Is there a gap in a qutrit chain with the moves 01 ↔ 10 and 12 ↔ 21?

Each site of an infinite chain has the states |0⟩, |1⟩, |2⟩, and H = Σhᵢ, where hᵢ acts on 2 consecutive sites as P₁ + P₂ + P₃, with orthogonal projectors on
P₁: 2|01⟩ − |10⟩
P₂: 2|12⟩ − 3|21⟩
P₃: the span of |02⟩, |20⟩
Bound Δ, the infimum of the positive spectrum over all finite defects and domain walls between zero-energy states.

All bounds are rounded outwards (lower ones down, upper ones up). The percentage after “at least” comes from the printed bounds, and is rounded down.

The moves conserve the counts N(1) and N(2). Up to period 3, the repeating patterns on which no term acts are 0, 1 and 2.

Upper bounds. H maps a finite defect in such patterns only to other shapes and positions of it, and any positive level among these is at least Δ (z is the Bloch phase per step, tried at ±1). A search of hundreds of defects for low levels gave these examples:
- …000 1 000… only hops, in steps of 1. On it 5H = 5 − 2z − 2z⁻¹. At z = 1 this is 1/5.
- …111 2 111… only hops, in steps of 1. On it 13H = 13 − 6z − 6z⁻¹. At z = 1 this is 1/13.

On 3 sites, h₁+h₂ splits the strings on which it acts into connected classes:
001 010 100 (and 1 more with this spectrum): [[4,−2,0], [−2,5,−2], [0,−2,1]]/5, eigenvalues 0, 3/5, 7/5
002 (and 3 more with this spectrum): 1
012 021 102: [[72,−30,−26], [−30,110,0], [−26,0,78]]/65, characteristic polynomial (x − 2)(65x² − 130x + 56), eigenvalues (65 − 3√65)/65, (65 + 3√65)/65, 2
020 (and 1 more with this spectrum): 2
112 121 211 (and 1 more with this spectrum): [[4,−6,0], [−6,13,−6], [0,−6,9]]/13, eigenvalues 0, 7/13, 19/13
120 201 210: [[85,0,−30], [0,117,−26], [−30,−26,58]]/65, characteristic polynomial (x − 2)(65x² − 130x + 49), eigenvalues (65 − 4√65)/65, (65 + 4√65)/65, 2

Lower bounds. Let εₘ be the least nonzero level of m consecutive terms with open ends. Terms more than 1 apart commute, so their products are ≥ 0, and ‖h‖ ≤ 1. Squaring the block and adding its translates, as Knabe did, then gives Δ ≥ (mεₘ − 1)/(m − 1). Gosset and Mozgunov's weights j(m + 1 − j) on the terms give (ε₇ − 1/12) at m = 7. A semidefinite program also finds a γ for which H² − γH splits into positive m-term pieces and positive distant products, so Δ ≥ γ.
m | largest matrix | εₘ ≥ | in the class of | Knabe | Gosset–Mozgunov | unknowns in the program | γ | seconds
2 | 3 | 0.5038 | 120 | 0.0076 | 0.0076 | 4 | 0.0769230 | 0.03
3 | 6 | 0.3176 | 1120 | none | 0.0244 | – | not run | 0.01
4 | 10 | 0.2310 | 11120 | none | 0.0369 | – | not run | 0.03
5 | 20 | 0.1842 | 111120 | none | 0.0452 | – | not run | 0.06
6 | 35 | 0.1562 | 1111120 | none | 0.0508 | – | not run | 0.2
7 | 70 | 0.1380 | 11111120 | none | 0.0546 | – | not run | 0.4

A short certificate, checked exactly, is M = {h₁,h₂} + ΣᵢΣ_P aᵢ(P) Pᵢ ≥ 0, where h = ΣP:
projector | a₁, a₂ | 1 − Σa
P₁ | 1/2, 11/26 | 1/13
P₂ | 6/13, 6/13 | 1/13
P₃ | 1/3, 23/39 | 1/13
The anticommutators have total weight 1 at distance 1, as in H², and farther terms commute and have products ≥ 0. So the translates of M add up to at most H² − (1/13)H, and Δ ≥ 1/13. On each class of connected states on which a term acts, M is
001 010 100 (and 1 more with this spectrum): [[220,−318,104], [−318,523,−182], [104,−182,65]]/650, characteristic polynomial x(32500x² − 40400x + 1407), eigenvalues 0, 0.0359, 1.21
002 (and 1 more with this spectrum): 23/39
012 021 102: [[5244,−5292,−3666], [−5292,10330,936], [−3666,936,5525]]/5070, eigenvalues 0.0828, 1.21, 2.87
020 (and 1 more with this spectrum): 38/13
022 (and 1 more with this spectrum): 1/3
112 121 211 (and 1 more with this spectrum): [[24,−60,36], [−60,150,−90], [36,−90,54]]/169, eigenvalues 0 (×2), 228/169
120 201 210: [[6830,936,−3888], [936,11518,−4290], [−3888,−4290,3453]]/5070, eigenvalues 0.0000494, 1.49, 2.81

The certificate meets the last defect's level, so Δ = 1/13 exactly. The level ε₇ exceeds Δ by at least 79%.